A ground-state mean from energy bounds: a compass model in a field on an open chain of five sites

Each site has a spin ½ with Pauli matrices X, Y, Z, and a string is a product of these. Enclose ⟨O⟩ in any ground state, for
  (a) H = −X₁X₂ − Y₂Y₃ − Z₃Z₄ − X₄X₅ − Y₁ − Y₂ − Y₃ − Y₄ − Y₅
    O = Y₂Y₃
  (b) H = −2X₁X₂ − Y₂Y₃ − Z₃Z₄ − 2X₄X₅ − 2Z₁ − 2Z₂ − Z₃ − 2Z₄ − 2Z₅
    O = X₁X₂
  (c) H = −Z₁Z₂ − X₂X₃ − Z₃Z₄ − X₄X₅ − Z₁ − Z₂ − Z₃ − Z₄ − Z₅
    O = X₄X₅

Bounds are rounded outwards (lower ones down, upper ones up). Percentages come from the rounded numbers as printed.

(a) For an upper bound, start from the state with Y₁ = Y₂ = Y₃ = Y₄ = Y₅ = 1. With c = cos θ and s = sin θ, U = exp(iθG/2) has U†PU = cP + i·sPG if P anticommutes with G. Apply U in turn for
  G = Z₄X₅, c₁ = 15/17, s₁ = 8/17
  G = X₁Z₂, c₂ = 24/25, s₂ = 7/25
  G = X₃Z₄, c₃ = 24/25, s₃ = −7/25
Only products of the fixed strings have nonzero means in the starting state, so ⟨X₁X₂⟩ = s₂ = 7/25, ⟨Y₂Y₃⟩ = c₂c₃ = 576/625, ⟨Z₃Z₄⟩ = −s₃ = 7/25, ⟨X₄X₅⟩ = s₁c₃ = 192/425, ⟨Y₁⟩ = ⟨Y₂⟩ = c₂ = 24/25, ⟨Y₃⟩ = c₃ = 24/25, ⟨Y₄⟩ = c₁c₃ = 72/85, ⟨Y₅⟩ = c₁ = 15/17. This gives ⟨H⟩ = −7/25 − 576/625 − 7/25 − 192/425 − 24/25 − 24/25 − 24/25 − 72/85 − 15/17 ≤ −6.5427.

If K = H + λO has ⟨K⟩ ≥ L in every state, then in a ground state λ⟨O⟩ is at least L minus the trial energy.

For λ = 1, K = −X₁X₂ − Z₃Z₄ − X₄X₅ − Y₁ − Y₂ − Y₃ − Y₄ − Y₅. On any set of mutually anticommuting strings P, Σ⟨P⟩² ≤ 1, because the operator Σ⟨P⟩P has the mean Σ⟨P⟩² and squares to that same number. These inequalities can be added with weights. The weighted sets
  1 × {X₁X₂, Y₁}
  1 × {X₁X₂, Y₂}
  1 × {Z₃Z₄, Y₃}
  1 × {Z₃Z₄, X₄X₅, Y₄}
  1 × {X₄X₅, Y₅}
add up to 2⟨X₁X₂⟩² + 2⟨Z₃Z₄⟩² + 2⟨X₄X₅⟩² + ⟨Y₁⟩² + ⟨Y₂⟩² + ⟨Y₃⟩² + ⟨Y₄⟩² + ⟨Y₅⟩² ≤ 5. By Cauchy–Schwarz, with each squared coupling divided by its coefficient in that sum,
  ⟨K⟩² ≤ 5·(1/2 + 1/2 + 1/2 + 1 + 1 + 1 + 1 + 1) = 65/2,
so ⟨O⟩ ≥ (−√(65/2) + 6.5427) ≥ 0.841.

For λ = −4, K = −X₁X₂ − 5Y₂Y₃ − Z₃Z₄ − X₄X₅ − Y₁ − Y₂ − Y₃ − Y₄ − Y₅. The weighted sets
  2 × {X₁X₂, Y₁}
  2 × {X₁X₂, Y₂}
  5 × {X₁X₂, Y₂Y₃}
  5 × {Y₂Y₃, Z₃Z₄}
  2 × {Z₃Z₄, Y₃}
  2 × {Z₃Z₄, X₄X₅, Y₄}
  2 × {X₄X₅, Y₅}
add up to 9⟨X₁X₂⟩² + 10⟨Y₂Y₃⟩² + 9⟨Z₃Z₄⟩² + 4⟨X₄X₅⟩² + 2⟨Y₁⟩² + 2⟨Y₂⟩² + 2⟨Y₃⟩² + 2⟨Y₄⟩² + 2⟨Y₅⟩² ≤ 20. By Cauchy–Schwarz,
  ⟨K⟩² ≤ 20·(1/9 + 25/10 + 1/9 + 1/4 + 1/2 + 1/2 + 1/2 + 1/2 + 1/2) = 985/9,
so ⟨O⟩ ≤ (√(985/9) − 6.5427)/4 ≤ 0.980.

Hence 0.841 ≤ ⟨O⟩ ≤ 0.980, which is 7.0% of [−1, 1]. Numerically (uncertified) ⟨O⟩ ≈ 0.904.

(b) For an upper bound, take these blocks side by side (unnormalized, with Z = 1 on ↑):
  7|↑↑↑⟩ − |↑↓↓⟩ + 2|↓↓↑⟩ on sites 1, 2 and 3, with ⟨Z₁⟩ = 23/27, ⟨Z₂⟩ = 22/27, ⟨Z₃⟩ = 26/27, ⟨X₁X₂⟩ = 14/27, ⟨Y₂Y₃⟩ = 7/27
  5|↑↑⟩ + |↓↓⟩ on sites 4 and 5, with ⟨Z₄⟩ = ⟨Z₅⟩ = 12/13, ⟨X₄X₅⟩ = 5/13
A term's mean is the product of its parts' means in the blocks. This gives ⟨H⟩ = −2·(14/27) − 7/27 − (26/27)·(12/13) − 2·(5/13) − 2·(23/27) − 2·(22/27) − 26/27 − 2·(12/13) − 2·(12/13) = −3841/351 ≤ −10.9430.

For λ = 1, K = −X₁X₂ − Y₂Y₃ − Z₃Z₄ − 2X₄X₅ − 2Z₁ − 2Z₂ − Z₃ − 2Z₄ − 2Z₅. The weighted sets
  2 × {X₁X₂, Z₁}
  2 × {X₁X₂, Y₂Y₃, Z₂}
  1 × {Y₂Y₃, Z₃}
  1 × {Z₃Z₄, X₄X₅}
  2 × {X₄X₅, Z₄}
  2 × {X₄X₅, Z₅}
add up to 4⟨X₁X₂⟩² + 3⟨Y₂Y₃⟩² + ⟨Z₃Z₄⟩² + 5⟨X₄X₅⟩² + 2⟨Z₁⟩² + 2⟨Z₂⟩² + ⟨Z₃⟩² + 2⟨Z₄⟩² + 2⟨Z₅⟩² ≤ 10. By Cauchy–Schwarz,
  ⟨K⟩² ≤ 10·(1/4 + 1/3 + 1 + 4/5 + 4/2 + 4/2 + 1 + 4/2 + 4/2) = 683/6,
so ⟨O⟩ ≥ (−√(683/6) + 10.943) ≥ 0.273.

For λ = −1, K = −3X₁X₂ − Y₂Y₃ − Z₃Z₄ − 2X₄X₅ − 2Z₁ − 2Z₂ − Z₃ − 2Z₄ − 2Z₅. The weighted sets
  5 × {X₁X₂, Z₁}
  5 × {X₁X₂, Y₂Y₃, Z₂}
  2 × {Y₂Y₃, Z₃}
  2 × {Z₃Z₄, X₄X₅}
  4 × {X₄X₅, Z₄}
  4 × {X₄X₅, Z₅}
add up to 10⟨X₁X₂⟩² + 7⟨Y₂Y₃⟩² + 2⟨Z₃Z₄⟩² + 10⟨X₄X₅⟩² + 5⟨Z₁⟩² + 5⟨Z₂⟩² + 2⟨Z₃⟩² + 4⟨Z₄⟩² + 4⟨Z₅⟩² ≤ 22. By Cauchy–Schwarz,
  ⟨K⟩² ≤ 22·(9/10 + 1/7 + 1/2 + 4/10 + 4/5 + 4/5 + 1/2 + 4/4 + 4/4) = 4653/35,
so ⟨O⟩ ≤ (√(4653/35) − 10.943) ≤ 0.588.

Hence 0.273 ≤ ⟨O⟩ ≤ 0.588, which is 16% of [−1, 1]. Numerically ⟨O⟩ ≈ 0.436.

(c) For an upper bound, take these blocks side by side:
  7|↑↑↑⟩ + |↑↓↓⟩ on sites 1, 2 and 3, with ⟨Z₁⟩ = 1, ⟨Z₂⟩ = ⟨Z₃⟩ = ⟨Z₁Z₂⟩ = 24/25, ⟨X₂X₃⟩ = 7/25
  6|↑↑⟩ + |↓↓⟩ on sites 4 and 5, with ⟨Z₄⟩ = ⟨Z₅⟩ = 35/37, ⟨X₄X₅⟩ = 12/37
This gives ⟨H⟩ = −24/25 − 7/25 − (24/25)·(35/37) − 12/37 − 1 − 24/25 − 24/25 − 35/37 − 35/37 = −6738/925 ≤ −7.2843.

For λ = 1/2, K = −Z₁Z₂ − X₂X₃ − Z₃Z₄ − (1/2)X₄X₅ − Z₁ − Z₂ − Z₃ − Z₄ − Z₅. The weighted sets
  1 × {Z₁}
  1 × {Z₁Z₂, X₂X₃}
  1 × {X₂X₃, Z₂}
  1 × {X₂X₃, Z₃}
  1 × {X₂X₃, Z₃Z₄}
  1 × {X₄X₅, Z₄}
  1 × {X₄X₅, Z₅}
add up to ⟨Z₁Z₂⟩² + 4⟨X₂X₃⟩² + ⟨Z₃Z₄⟩² + 2⟨X₄X₅⟩² + ⟨Z₁⟩² + ⟨Z₂⟩² + ⟨Z₃⟩² + ⟨Z₄⟩² + ⟨Z₅⟩² ≤ 7. By Cauchy–Schwarz,
  ⟨K⟩² ≤ 7·(1 + 1/4 + 1 + (1/4)/2 + 1 + 1 + 1 + 1 + 1) = 413/8,
so ⟨O⟩ ≥ (−√(413/8) + 7.2843)/(1/2) ≥ 0.198.

For λ = −1/2, K = −Z₁Z₂ − X₂X₃ − Z₃Z₄ − (3/2)X₄X₅ − Z₁ − Z₂ − Z₃ − Z₄ − Z₅. The weighted sets
  1 × {Z₁}
  1 × {Z₁Z₂, X₂X₃}
  1 × {X₂X₃, Z₂}
  1 × {X₂X₃, Z₃}
  1 × {Z₃Z₄, X₄X₅}
  1 × {X₄X₅, Z₄}
  1 × {X₄X₅, Z₅}
add up to ⟨Z₁Z₂⟩² + 3⟨X₂X₃⟩² + ⟨Z₃Z₄⟩² + 3⟨X₄X₅⟩² + ⟨Z₁⟩² + ⟨Z₂⟩² + ⟨Z₃⟩² + ⟨Z₄⟩² + ⟨Z₅⟩² ≤ 7. By Cauchy–Schwarz,
  ⟨K⟩² ≤ 7·(1 + 1/3 + 1 + (9/4)/3 + 1 + 1 + 1 + 1 + 1) = 679/12,
so ⟨O⟩ ≤ (√(679/12) − 7.2843)/(1/2) ≤ 0.476.

Hence 0.198 ≤ ⟨O⟩ ≤ 0.476, which is 14% of [−1, 1]. Numerically ⟨O⟩ ≈ 0.320.